Testing a bound from the variance for a quadratic-plus-quartic potential in three dimensions

(a) A particle in three dimensions has H = −∇² + V with V = r⁴/20 − r²/4 (ħ²/2m = 1). E₀ is its lowest energy. The ground state has no node, so work among radial states. Here ∇²ψ = ψ″ + 2ψ′/r, with weight r². The state ψ = φ = e^(−r²/4) has mean energy η and variance σ². Let C = η − σ²/2, which is Temple's formula with the gap above φ in the harmonic problem whose lowest state is φ. Prove or refute the claim E₀ ≥ C.
(b) A particle in three dimensions has H = −∇² + V with V = r⁴/10 − r²/4 (ħ²/2m = 1). The state ψ = φ = e^(−r²/3) has mean energy η and variance σ². Let C = η − σ²/(8/3), which is Temple's formula with the gap above φ in the harmonic problem whose lowest state is φ. The rest is as in (a).
(c) A particle in three dimensions has H = −∇² + V with V = r⁴ − r²/4 (ħ²/2m = 1). The state ψ = φ = e^(−5r²/6) has mean energy η and variance σ². Let C = η − σ²/(20/3), which is Temple's formula with the gap above φ in the harmonic problem whose lowest state is φ. The rest is as in (a).

Bounds are rounded outwards (lower ones down, upper ones up), energy variances are rounded up, and in the proof C is rounded towards E₀. Percentages come from the rounded numbers as printed.

(a) For ψ = φ = e^(−r²/4), (H − 3/2)ψ = (r⁴/20 − r²/2)φ. Averaging over the normalized φ², ⟨rⁿ⁺²⟩/⟨rⁿ⟩ = n + 3, so ⟨r²⟩ = 3, ⟨r⁴⟩ = 15, ⟨r⁶⟩ = 105 and ⟨r⁸⟩ = 945. Then
  (ψ, (H − 3/2)ψ) = ⟨r⁴/20 − r²/2⟩ = 3/4 − 3/2 = −3/4
  ‖(H − 3/2)ψ‖² = ⟨r⁸/400 − r⁶/20 + r⁴/4⟩ = 189/80 − 21/4 + 15/4 = 69/80
so η = 3/2 − 3/4 = 3/4 and σ² = 69/80 − (3/4)² = 3/10. So C = 3/4 − (3/10)/2 = 3/5 = 0.6. Temple's inequality would need a proof that the rest of the spectrum in this sector lies above 3/4 + 2 = 11/4.

For real W(r), integrating ‖ψ′ + Wψ‖² by parts gives H = A†A + U, with A = d/dr + W and U = V + div W − W², where div W = W′ + 2W/r (it is enough to treat ψ that vanish near r = 0). As A†A ≥ 0, E₀ ≥ inf U, and a number lies under U if the difference can be written with no negative term. With W = br² + a, U = (1/20 − b²)r⁴ − (2ab + 1/4)r² + 4br − a² + 2a/r, and inf U is largest near a = 0.101 and b = 0.193. For W = r²/5 + 11/120,
  div W = 4r/5 + 11/(60r) and W² = r⁴/25 + 11r²/300 + 121/14400
  U = r⁴/100 − 43r²/150 + 4r/5 − 121/14400 + 11/(60r)
  r(U − 13/20) = r⁵/100 − 43r³/150 + 4r²/5 − 9481r/14400 + 11/60 = (r − 8/3)²[(176/3375)(r − 45/64)² + r³/100 + 4r²/3375] + 133r²/34560 + r/1728 ≥ 0
so E₀ ≥ 13/20 = 0.65. That exceeds C, so the claim is true here. From above, E₀ ≤ η.

So 0.650 ≤ E₀ ≤ 0.750, a gap of 9.9% of the zero-point energy (1.01). Numerically (uncertified) E₀ ≈ 0.7010. On the same scale the lower bound misses it by 5.0%, and the upper by 4.9%. C = 0.6 lies below the numerical E₀ by 10% of that scale. The next level in this sector is near 3.17, against η ≈ 0.750.

(b) For ψ = φ = e^(−r²/3), (H − 2)ψ = (r⁴/10 − 25r²/36)φ. Averaging over the normalized φ², ⟨rⁿ⁺²⟩/⟨rⁿ⟩ = 3(n + 3)/4, so ⟨r²⟩ = 9/4, ⟨r⁴⟩ = 135/16, ⟨r⁶⟩ = 2835/64 and ⟨r⁸⟩ = 76545/256. Then
  (ψ, (H − 2)ψ) = ⟨r⁴/10 − 25r²/36⟩ = 27/32 − 25/16 = −23/32
  ‖(H − 2)ψ‖² = ⟨r⁸/100 − 5r⁶/36 + 625r⁴/1296⟩ = 15309/5120 − 1575/256 + 3125/768 = 13927/15360
so η = 2 − 23/32 = 41/32 and σ² = 13927/15360 − (23/32)² = 749/1920. So C = 41/32 − (749/1920)/(8/3) = 5811/5120 < 1.135. Temple's inequality would need a proof that the rest of the spectrum in this sector lies above 41/32 + 8/3 = 379/96.

With W = br² + a, U = (1/10 − b²)r⁴ − (2ab + 1/4)r² + 4br − a² + 2a/r, and inf U is largest near a = 0.230 and b = 0.293. For W = 17r²/60 + 1/4,
  div W = 17r/15 + 1/(2r) and W² = 289r⁴/3600 + 17r²/120 + 1/16
  U = 71r⁴/3600 − 47r²/120 + 17r/15 − 1/16 + 1/(2r)
  r(U − 19/16) = 71r⁵/3600 − 47r³/120 + 17r²/15 − 5r/4 + 1/2 = (r − 3/2)²[(r − 3/2)²(71r/3600 + 39/400) + (1/48)(r − 1/4)²] + (1/256)(r − 4/5)² + 1/1024 ≥ 0
so E₀ ≥ 19/16 > 1.187. That exceeds C, so the claim is true here. From above, E₀ ≤ η.

So 1.187 ≤ E₀ ≤ 1.282, a gap of 6.8% of the zero-point energy (1.39). Numerically (uncertified) E₀ ≈ 1.2377. On the same scale the lower bound misses it by 3.6%, and the upper by 3.2%. C ≈ 1.1350 lies below the numerical E₀ by 7.4% of that scale. The next level in this sector is near 4.54, against η ≈ 1.28.

(c) For ψ = φ = e^(−5r²/6), (H − 5)ψ = (r⁴ − 109r²/36)φ. Averaging over the normalized φ², ⟨rⁿ⁺²⟩/⟨rⁿ⟩ = 3(n + 3)/10, so ⟨r²⟩ = 9/10, ⟨r⁴⟩ = 27/20, ⟨r⁶⟩ = 567/200 and ⟨r⁸⟩ = 15309/2000. Then
  (ψ, (H − 5)ψ) = ⟨r⁴ − 109r²/36⟩ = 27/20 − 109/40 = −11/8
  ‖(H − 5)ψ‖² = ⟨r⁸ − 109r⁶/18 + 11881r⁴/1296⟩ = 15309/2000 − 6867/400 + 11881/960 = 68713/24000
so η = 5 − 11/8 = 29/8 and σ² = 68713/24000 − (11/8)² < 0.973. Exactly, σ² = 11669/12000, so C = 29/8 − (11669/12000)/(20/3) < 3.480. Temple's inequality would need a proof that the rest of the spectrum in this sector lies above 29/8 + 20/3 = 247/24.

With W = kr² + br + a, U = (1 − k²)r⁴ − 2bkr³ − (2ak + b² + 1/4)r² + (4k − 2ab)r + 3b − a² + 2a/r, and inf U is largest near a = 0.175, b = 0.605 and k = 0.718. For W = 11r²/16 + 11r/16 + 1/8,
  div W = 11r/4 + 33/16 + 1/(4r) and W² = 121r⁴/256 + 121r³/128 + 165r²/256 + 11r/64 + 1/64
  U = 135r⁴/256 − 121r³/128 − 229r²/256 + 165r/64 + 131/64 + 1/(4r)
  r(U − 7/2) = 135r⁵/256 − 121r⁴/128 − 229r³/256 + 165r²/64 − 93r/64 + 1/4 = (r − 4/3)²[(r − 1/2)²(135r/256 + 711/4864) + (16/19)(r − 45/128)²] + 11r³/3072 + r²/1152 ≥ 0
so E₀ ≥ 7/2 = 3.5. That exceeds C, so the claim is true here. From above, E₀ ≤ η.

So 3.500 ≤ E₀ ≤ 3.625, a gap of 3.5% of the zero-point energy (3.59). Numerically (uncertified) E₀ ≈ 3.5706. On the same scale the lower bound misses it by 2.0%, and the upper by 1.5%. C ≈ 3.4791 lies below the numerical E₀ by 2.5% of that scale. The next level in this sector is near 11.3, against η ≈ 3.63.